A lower bound from overlapping impurity models for [6]radialene in the Hubbard model

The molecule is C₁₂H₁₂, with the SMILES C=C1C(=C)C(=C)C(=C)C(=C)C1=C. Its 12 carbons, numbered in that order, have one π orbital each, and the 12 bonds are 1–2–3–4, 5–6, 7–8, 9–10, 11–12, 2–11, 3–5, 5–7, 7–9 and 9–11. The Hamiltonian is H = −t Σ hᵢⱼ + U Σ nᵢ↑nᵢ↓, where hᵢⱼ = Σσ (c†ᵢσ cⱼσ + h.c.) hops along a bond. Here t = 1 and U = 3, so energies are in units of t.

We bound E₀, the lowest energy of this finite lattice model with 12 π electrons, by writing H as small impurity models plus free electrons.

Bounds are rounded outwards (lower ones down, upper ones up). Gaps and their percentages come from the printed numbers.

The Hückel levels are ±2.414, ±1.618 (twice), ±0.618 (twice) and ±0.414, so 12 free electrons close a shell below a gap of 0.828. The best determinant found, which breaks spin symmetry with |n↑ − n↓| up to 0.80, gives −6.839 and a Lanczos vector of spin 0 over 853,776 determinants gives E₀ ≤ −8.015. The difference, 1.176, serves as the correlation energy.

Let P be the spin-summed density matrix of free electrons at a temperature τ. For τ = 0.5, the best of seven tried for single atoms, the chemical potential is 0.00 and the occupations, each rounded from its full value, are 1.98, 1.92 (×2), 1.55 (×2), 1.39, 0.61, 0.45 (×2), 0.08 (×2) and 0.02. In P, atom i is tied to just one other orbital, its bath fᵢ ∝ Σ Pᵢⱼcⱼ over j ≠ i. Since 3n↑n↓ = 1.5(n − 1)² + 1.5(n − 1), we take from H, for each atom, the two-orbital piece 1.5(nᵢ − 1)² − vΣσ(c†ᵢσfᵢσ + h.c.), with fᵢ normalized. What remains has no interaction, and the lowest energies of all the parts add up to a lower bound, although the fᵢ overlap. A piece's lowest energy is 0.75 − √(0.5625 + 4v²). Below, fᵢ is row i of 100P, rounded and without its smallest entries, for the first of the equivalent atoms; v is tuned; and the slack is the piece's mean in the symmetry-averaged trial state less its bound.

atoms | fᵢ ∝ | v | energy ≥ | slack
1, 4, 6, 8, 10, 12 | 60c₂ − 11c₄ − 11c₁₂ − 6c₅ − 6c₉ + 3c₈ | 0.31 | −0.2231 | 0.061
2, 3, 5, 7, 9, 11 | 60c₁ + 43c₃ + 43c₁₁ − 8c₇ − 6c₆ − 6c₁₀ | 0.63 | −0.7164 | 0.099

The 12 pieces add up to at least −5.637. H's one-body matrix less theirs has eigenvalues e = ±1.0555, ±0.3964 (twice), ±0.0073 and ±0.0031 (twice), and the remainder is Σ e(n − 1) over those orbitals. With 12 electrons Σ e(n − 1) is at least −3.724, so E₀ ≥ −3.724 − 5.637 = −9.361. The 12 pieces' slacks add up to 0.960, which is 71% of the 1.346 between this and the upper bound. The pieces take so much hopping that the gap at the Fermi level shrinks from 0.828 to 0.0062 in the remainder.

With P unrounded, τ sets how far the baths reach. A piece can also be a bond with its baths (orthogonalized to it and each other), any one-body terms and tuned shares of U. Each bound is found and verified in about 0.03 s for atoms and 0.1 s for bonds, and gaps are shares of the correlation energy.

τ | neighbours' share of Σ Pᵢⱼ², i ≠ j | E₀ ≥ from 12 atoms | gap | E₀ ≥ from 12 bonds | gap
0.1 | 84% | −9.914 | 161% | −8.321 | 26%
0.2 | 88% | −9.656 | 140% | −8.355 | 29%
0.3 | 92% | −9.472 | 124% | −8.344 | 28%
0.5 | 96% | −9.349 | 113% | −8.318 | 26%
0.7 | 98% | −9.361 | 114% | −8.293 | 24%
1 | 99% | −9.447 | 122% | −8.267 | 21%
2 | 99.9% | −9.666 | 140% | −8.282 | 23%

At τ = 1, the 18 connected triples with their baths (up to six orbitals, 3.8 s) give E₀ ≥ −8.218, a gap of 17%. Without baths, the bounds and gaps are −14.602 (560%) for atoms, −11.929 (333%) for bonds, −10.157 (182%) for triples and −8.422 (35%) for connected sets of four. At best, −8.218 ≤ E₀ ≤ −8.015. At other U, the best of those temperatures give:

U | best determinant | E₀ ≤ | τ | E₀ ≥ from atoms | gap | τ | E₀ ≥ from bonds | gap
0.5 | −13.1011 | −13.1724 | 0.2 | −13.2834 | 156% | 0.1 | −13.1862 | 19%
1 | −11.601 | −11.884 | 0.2 | −12.235 | 124% | 0.1 | −11.933 | 17%
2 | −8.793 | −9.710 | 0.3 | −10.620 | 99% | 0.1 | −9.874 | 18%
4 | −5.479 | −6.712 | 1 | −8.295 | 128% | 2 | −7.015 | 25%
8 | −2.931 | −3.859 | 2 | −5.372 | 163% | 2 | −4.173 | 34%